Vibrational levels v = 0 to 7 of ¹⁴N¹⁶O

The ²Π state of ¹⁴N¹⁶O, not rotating and with electron spin ignored, is modelled in cm⁻¹ on the whole line by

H = −14.11 d²/dx² + V, V = 63900y² + 1000y³ + 2000y⁴ − 3000y⁵, y = 1 − e⁻ˣ < 1.

Here x = 2.5(r − 1.156) for a bond length r in Å, and the reduced mass 7.4664 u gives the kinetic coefficient K = 14.11. V was fitted to CCSD(T)/def2-TZVPP energies from 0.98 to 1.43 Å (rms error 20 cm⁻¹ about its unrounded minimum) and made to keep a single well outside that range; the rounded numbers define H.

Enclose the eigenvalues E₀ < … < E₇. Could a single Morse curve have these 8 levels? All claims are about this model, not about experiment.

Bounds, including derived ones and any figure marked "at least", are rounded outwards (lower ones down, upper ones up). Unless stated otherwise, widths and differences come from the printed numbers.

A lower bound on E₇ from a trial function needs one on E₈ first. The Morse curve M = 63880y² − 4 lies under V, since V − M ≈ 4 + 20y² + 1000y³ + 2000y⁴ − 3000y⁵ is never negative for y ≤ 1 (Sturm's theorem). Its levels, 1898.786(v + ½) − 14.11(v + ½)² − 4, are lower bounds by the min–max principle: E₀ ≥ 941.8, E₁ ≥ 2812.4, E₂ ≥ 4654.7, E₃ ≥ 6468.9, E₄ ≥ 8254.8, E₅ ≥ 10012.4, E₆ ≥ 11741.9, E₇ ≥ 13443.2 and E₈ ≥ 15116.2.

As trial functions take φ_v = exp(−(67.053 − v)x − 67.52e⁻ˣ) L_v^(134.106 − 2v)(135.04e⁻ˣ), with L a Laguerre polynomial. They are the eigenfunctions of a Morse curve close to 64327(y + 0.000489)², and their mean energies ε and variances σ² are rational. Kato's inequalities, ε − σ²/(β − ε) ≤ E_v ≤ ε + σ²/(ε − α) for E_(v−1) ≤ α < ε < β ≤ E_(v+1), pass each level's best bound so far to its neighbour. Going down, the first step is 13493.7483 − 158.8/(15116.2 − 13493.7483) for E₇. Going up from E₀ ≤ 946.415, the first step is 2819.1693 + 60.35/1872.7543 for E₁.

v | ε | σ² | lower | upper
0 | 946.4148 | 28.96 | 946.399 | 946.415
1 | 2819.1693 | 60.35 | 2819.136 | 2819.202
2 | 4665.4255 | 72.00 | 4665.385 | 4665.465
3 | 6485.0203 | 73.76 | 6484.979 | 6485.061
4 | 8277.7974 | 73.98 | 8277.755 | 8277.839
5 | 10043.6063 | 81.19 | 10043.559 | 10043.653
6 | 11782.3027 | 105.3 | 11782.241 | 11782.364
7 | 13493.7483 | 158.8 | 13493.650 | 13493.842

Lehmann's method uses all functions at once: if (H − λ)(H − 15116.2) is negative on a j-dimensional space, at least j levels lie between λ and 15116.2, and as at most 8 lie below that, E_(8−j) > λ. Take exp(−(60.053 + k)x − 67.52e⁻ˣ) for k = 0, …, N − 1, which span φ₀ to φ₇ at N = 8. With Ritz values from above, the widths for some of the levels, in parts per million of the fundamental (1873 cm⁻¹), are as follows. The first row is the table above, and the others are taken before rounding. Only the first row's time includes optimizing the exponents.

functions | E₀ | E₁ | E₃ | E₅ | E₆ | E₇ | time
one each | 8.5 | 35 | 44 | 50 | 66 | 100 | 700 ms
N = 8 | <0.001 | 0.0074 | 0.35 | 5.4 | 11 | 41 | 9 ms
N = 12 | <0.001 | <0.001 | <0.001 | <0.001 | <0.001 | 0.18 | 10 ms
N = 16 | <0.001 | <0.001 | <0.001 | <0.001 | <0.001 | <0.001 | 20 ms

For v = 4, ε is provably below E_v (by 0.00040), so the mean alone would have been a false upper bound. The best of these enclosures for ¹⁴N¹⁶O, rounded outwards, are:

v | E_v | E_v − 2E_(v−1) + E_(v−2)
0 | [946.4028, 946.4029] | –
1 | [2819.1633, 2819.1634] | –
2 | [4665.4231, 4665.4232] | [−26.5009, −26.5005]
3 | [6485.0202, 6485.0203] | [−26.6629, −26.6625]
4 | [8277.7978, 8277.7979] | [−26.8197, −26.8193]
5 | [10043.6051, 10043.6052] | [−26.9705, −26.9701]
6 | [11782.2971, 11782.2972] | [−27.1155, −27.1151]
7 | [13493.7342, 13493.7343] | [−27.2551, −27.2547]

A Morse spectrum has equal second differences, so these levels are not one. Extrapolating it from the lowest three gives 21E₂ − 35E₁ + 15E₀ for v = 7. That lies in [13499.2081, 13499.2152], and is too high by at least 5.4 cm⁻¹.

Gaps and ratios use the printed bounds unless stated. Intermediate decimals and uncertified values are each rounded from full precision.